Barta bounds for the 1sσ level of BH⁵⁺ at R = 0.8

An electron in ℝ³ has H = −½Δ − 5/r_A − 1/r_B in atomic units, with A and B fixed 0.8 apart. With ξ = (r_A+r_B)/0.8 and η = (r_B−r_A)/0.8, 1sσ is f(ξ)g(η), where f has no node and g has no node. We enclose its energy E without any integral.

Bounds are rounded outwards (lower ones down, upper ones up). Gaps come from the printed bounds.

The atomic ψ = exp(−5r_A) has Hψ/ψ = −25/2 − 1/r_B, which has no floor. With both cusps, exp(−5r_A − r_B) has Hψ/ψ = −13 − 5cos θ, where AB subtends θ at the electron, so −18 ≤ E ≤ −8.

For E = −(25/8)p², 2r_Ar_B(H−E) acts on fg as the sum of
X = −(ξ²−1)∂² − 2ξ∂ + p²(ξ²−1) − 4.8ξ and Y = −(1−η²)∂² + 2η∂ + p²(1−η²) − 3.2η.
X's lowest eigenvalue α and Y's lowest β grow with p and cancel at 1sσ, so α + β ≥ 0 at some p proves E ≥ −(25/8)p². By Barta's inequality they lie within the ranges of Xf/f and Yg/g for positive trial functions.

From below, take p = 2.14, t = (ξ−1)/(ξ+1) in [0,1), and f = (ξ+1)^(0.13) e^(−2.14ξ). Then Xf/f has the term (4.28×1.13 − 4.8)ξ ≥ 0.0364, and the rest is −0.686 − 0.017t, which runs from −0.686 at t = 0 to −0.703 at 1. Adding the ξ term's 0.0364, α ≥ −0.67.
Put g = exp(∫v dη) with v = 1.6 + 0.4η. Then Yg/g = 4.580 − 3.2η − 4.580η² − (1−η²)(2.96 + 1.28η + 0.16η²) + 2η(1.6 + 0.4η)
= 1.620 − 1.28η − 0.980η² + 1.28η³ + 0.16η⁴,
whose turning and end values are 0.800 at η = −1, 1.898 at −0.38, 0.689 at 0.81 and 0.800 at 1. So β ≥ 0.68, α + β ≥ 0.01, and E ≥ −(25/8)(2.14)² ≥ −14.32. Here and below, coefficients are shown rounded, but each step and value uses the exact ones.

From above, take p = 2.095, and f = (ξ+1)^(0.145) e^(−2.095ξ)h(t). Then Xf/f has the term (4.19×1.145 − 4.8)ξ ≤ −0.00245, and the rest is −0.7526 − 0.0210t − [t(1−t)²h″ + (1 − 10.09t + 0.71t²)h′]/h. Put h = exp(∫v dt) with v = 0.002. That makes the rest
−0.7546 − 0.0008t − 0.0014t² − (4×10⁻⁶)t³,
which runs from −0.7546 at t = 0 to −0.7568 at 1. Adding the ξ term's −0.00245, α ≤ −0.757.
Put g = exp(∫v dη) with v = 1.911 + 0.066η. Then Yg/g = 4.3890 − 3.2η − 4.3890η² − (1−η²)(3.7179 + 0.2523η + 0.0044η²) + 2η(1.911 + 0.066η)
= 0.6711 + 0.3697η − 0.5435η² + 0.2523η³ + 0.0044η⁴,
whose turning and end values are −0.4900 at η = −1, 0.7525 at 0.57, 0.7499 at 0.84 and 0.7540 at 1. So β ≤ 0.754, α + β ≤ −0.003, and E ≤ −(25/8)(2.095)² ≤ −13.715.

At p = 2.14, β's floor 0.68 becomes −2.40 without the coefficient 1.6 and 0.00 without the coefficient 0.4. Without (ξ+1)^(0.13), Xf/f would fall like −0.52ξ and give no bound.

Tuning p and the polynomials in the two exponents, of the listed degrees in t and η, gives these bounds on E. It starts from a fit to the finite-difference results below. The slack is how far the floors lie under α and β at the true p.
degrees | lower | upper | gap/(−E) | slack under α, β | time
0, 0 | −47.2 | −4.8 | 308% | 0.02, 4 | 2 ms
0, 1 | −18.1 | −13.6 | 33% | 0.02, 0.7 | 20 ms
1, 2 | −14.13 | −13.72 | 3.0% | 0.0001, 0.1 | 50 ms
1, 3 | −13.821 | −13.749 | 0.52% | 0.0001, 0.02 | 60 ms
2, 4 | −13.769 | −13.755 | 0.10% | 1×10⁻⁶, 0.003 | 70 ms
3, 6 | −13.75873 | −13.75837 | 0.0026% | <10⁻⁶, 5×10⁻⁵ | 70 ms
4, 8 | −13.758596 | −13.758509 | 0.00063% | <10⁻⁶, 1×10⁻⁵ | 0.1 s

Finite differences, uncertified, give E ≈ −13.7586 and α = −β ≈ −0.7493. At degree 2, the best Yg/g touches its floor at −1.00 (weight 0.09) and 0.80 (weight 0.91), the weights being the Lagrange multipliers of the search for the highest floor. As a distribution these have ⟨η⟩ = 0.64 and ⟨η²⟩ = 0.67, against the true 0.74 and 0.62.